Width of the second band of the optical superlattice −10 cos 2x + 6 cos 4x + 12 cos 6x − 12 cos 8x

An atom on the infinite line has H = −d²/dx² + V with V = −10 cos 2x + 6 cos 4x + 12 cos 6x − 12 cos 8x, of period π, in recoil units. Bound the width of band 2, counting the lowest as 1.

Bounds are rounded outwards (lower ones down, upper ones up). Percentages, and bounds on the width for this V, come from the printed numbers.

V is even, so by Floquet theory gap n lies between the levels aₙ and bₙ that grow out of cos nx and sin nx. Band 2 runs from max(a₁, b₁) to min(a₂, b₂), and bounding all four as below shows that these are b₁ and b₂. Subdividing the period proves V ≥ v = −22.7, against −40 from the amplitudes alone.

b₁ is the lowest level among sin x, sin 3x, sin 5x, …, where
V sin x = 5 sin x − 8 sin 3x − 3 sin 5x + 12 sin 7x − 6 sin 9x
V sin 3x = −8 sin x − 6 sin 3x + sin 5x + 3 sin 7x + 6 sin 9x − 6 sin 11x
V sin 5x = −3 sin x + sin 3x − 5 sin 7x + 3 sin 9x + 6 sin 11x − 6 sin 13x
V sin 7x = 12 sin x + 3 sin 3x − 5 sin 5x − 5 sin 9x + 3 sin 11x + 6 sin 13x − 6 sin 15x
V sin 9x = −6 sin x + 6 sin 3x + 3 sin 5x − 5 sin 7x − 5 sin 11x + 3 sin 13x + 6 sin 15x − 6 sin 17x
Twice the mean of f(H − E)g, for f and g up to sin 9x, is the matrix

  [6 − E, −8, −3, 12, −6]
  [−8, 3 − E, 1, 3, 6]
  [−3, 1, 25 − E, −5, 3]
  [12, 3, −5, 49 − E, −5]
  [−6, 6, 3, −5, 81 − E]

At E = −5.58 its pivots in Gaussian elimination (exact in sign) are 11.6, 3.05, 29.4, 0.250 and −51.9. As one is negative, min–max gives b₁ < −5.58. On the omitted waves H − E ≥ q² + v − E, where q ≥ 11 is the wave number. So the Schur complement is at least the matrix minus Σ uuᵀ/(q² + v − E), with u each wave's column of couplings. For the lower bound take E = −5.82:

omitted | u | denominator
sin 11x | (0, −6, 6, 3, −5) | 121 − 22.7 + 5.82 = 104.12
sin 13x | (0, 0, −6, 6, 3) | 169 − 22.7 + 5.82 = 152.12
sin 15x | (0, 0, 0, −6, 6) | 225 − 22.7 + 5.82 = 208.12
sin 17x | (0, 0, 0, 0, −6) | 289 − 22.7 + 5.82 = 272.12

The entries that change are
(2, 2): 8.82 − 36/104.12 ≈ 8.47425
(2, 3): 1 + 36/104.12 ≈ 1.34575
(2, 4): 3 + 18/104.12 ≈ 3.17288
(2, 5): 6 − 30/104.12 ≈ 5.71187
(3, 3): 30.82 − 36/104.12 − 36/152.12 ≈ 30.23759
(3, 4): −5 − 18/104.12 + 36/152.12 ≈ −4.93622
(3, 5): 3 + 30/104.12 + 18/152.12 ≈ 3.40646
(4, 4): 54.82 − 9/104.12 − 36/152.12 − 36/208.12 ≈ 54.32393
(4, 5): −5 + 15/104.12 − 18/152.12 + 36/208.12 ≈ −4.80129
(5, 5): 86.82 − 25/104.12 − 9/152.12 − 36/208.12 − 36/272.12 ≈ 86.21546

The pivots become 11.8, 3.06, 29.3, 0.434 and 27.8. As none is negative, b₁ ≥ −5.82.

b₂ is the lowest level among sin 2x, sin 4x, sin 6x, …, where
V sin 2x = −3 sin 2x − 11 sin 4x + 9 sin 6x + 6 sin 8x − 6 sin 10x
V sin 4x = −11 sin 2x + 6 sin 4x − 5 sin 6x + 3 sin 8x + 6 sin 10x − 6 sin 12x
V sin 6x = 9 sin 2x − 5 sin 4x − 5 sin 8x + 3 sin 10x + 6 sin 12x − 6 sin 14x
V sin 8x = 6 sin 2x + 3 sin 4x − 5 sin 6x − 5 sin 10x + 3 sin 12x + 6 sin 14x − 6 sin 16x
V sin 10x = −6 sin 2x + 6 sin 4x + 3 sin 6x − 5 sin 8x − 5 sin 12x + 3 sin 14x + 6 sin 16x − 6 sin 18x
Up to sin 10x the matrix is

  [1 − E, −11, 9, 6, −6]
  [−11, 22 − E, −5, 3, 6]
  [9, −5, 36 − E, −5, 3]
  [6, 3, −5, 64 − E, −5]
  [−6, 6, 3, −5, 100 − E]

At E = −5.63 its pivots are 6.63, 9.38, 18.9, 8.12 and −8.34. As one is negative, b₂ < −5.63. For the lower bound take E = −5.75:

omitted | u | denominator
sin 12x | (0, −6, 6, 3, −5) | 144 − 22.7 + 5.75 = 127.05
sin 14x | (0, 0, −6, 6, 3) | 196 − 22.7 + 5.75 = 179.05
sin 16x | (0, 0, 0, −6, 6) | 256 − 22.7 + 5.75 = 239.05
sin 18x | (0, 0, 0, 0, −6) | 324 − 22.7 + 5.75 = 307.05

The entries that change are
(2, 2): 27.75 − 36/127.05 ≈ 27.46665
(2, 3): −5 + 36/127.05 ≈ −4.71665
(2, 4): 3 + 18/127.05 ≈ 3.14168
(2, 5): 6 − 30/127.05 ≈ 5.76387
(3, 3): 41.75 − 36/127.05 − 36/179.05 ≈ 41.26559
(3, 4): −5 − 18/127.05 + 36/179.05 ≈ −4.94062
(3, 5): 3 + 30/127.05 + 18/179.05 ≈ 3.33666
(4, 4): 69.75 − 9/127.05 − 36/179.05 − 36/239.05 ≈ 69.32750
(4, 5): −5 + 15/127.05 − 18/179.05 + 36/239.05 ≈ −4.83187
(5, 5): 105.75 − 25/127.05 − 9/179.05 − 36/239.05 − 36/307.05 ≈ 105.23512

The pivots become 6.75, 9.54, 18.9, 9.56 and 5.53. As none is negative, b₂ ≥ −5.75.

So −0.17 ≤ b₂ − b₁ ≤ 0.19, which gives no useful lower bound on the width. With other numbers of waves in each sector:

waves | b₁ | b₂ | uncertainty/width | time
1 | [−18, 7] | [−16, 2] | 8.5×10⁴% | 3 ms
2 | [−7.3, −3.6] | [−7.0, −3.7] | 1.4×10⁴% | 2 ms
3 | [−7.1, −3.6] | [−6.2, −4.7] | 9862% | 4 ms
4 | [−5.83, −5.57] | [−5.77, −5.52] | 1006% | 3 ms
5 | [−5.82, −5.58] | [−5.75, −5.63] | 710% | 3 ms
6 | [−5.781, −5.760] | [−5.7276, −5.7231] | 50% | 5 ms
7 | [−5.7786, −5.7717] | [−5.7276, −5.7239] | 21% | 4 ms
8 | [−5.77801, −5.77744] | [−5.727269, −5.727186] | 1.3% | 2 ms
9 | [−5.77797, −5.77784] | [−5.727269, −5.727194] | 0.40% | 2 ms
10 | [−5.777965, −5.777946] | [−5.7272647, −5.7272635] | 0.040% | 2 ms
11 | [−5.7779638, −5.7779624] | [−5.72726468, −5.72726370] | 0.0047% | 2 ms
12 | [−5.77796373, −5.77796352] | [−5.72726464, −5.72726462] | 0.00045% | 2 ms

The width therefore lies in [0.05069888, 0.05069911], about 1.7% of the free value 4 − 1. Against b₂ ≈ −5.72726, the upper bound from five waves, −5.63837, is 0.08889 too high and the lower one, −5.74313, is 0.01587 too low. Using the smallest denominator throughout would leave it 0.01929 too low. Aronszajn's projection of V − v on the same waves leaves it 0.00843 too low.

A band's Wannier function is centred on x = 0 if its two edges have the same parity, and on π/2 otherwise (Kohn, Zak). Certified with up to 24 waves, and rounded outwards:

band | bottom | top | centre
1 | a₀ ≥ −7.286 | a₁ ≤ −7.255 | 0
2 | b₁ ≥ −5.778 | b₂ ≤ −5.727 | 0
3 | a₂ ≥ 7.324 | a₃ ≤ 8.067 | 0
4 | b₃ ≥ 10.228 | a₄ ≤ 11.505 | π/2

Changing one amplitude:

amplitude of cos 8x | width of band 2
12 | [0.0116, 0.0117]
0 | [0.0310, 0.0311]
−6 | [0.0426, 0.0427]
−12 | [0.0506, 0.0507]
−24 | [0.0489, 0.0490]
−36 | [0.0341, 0.0342]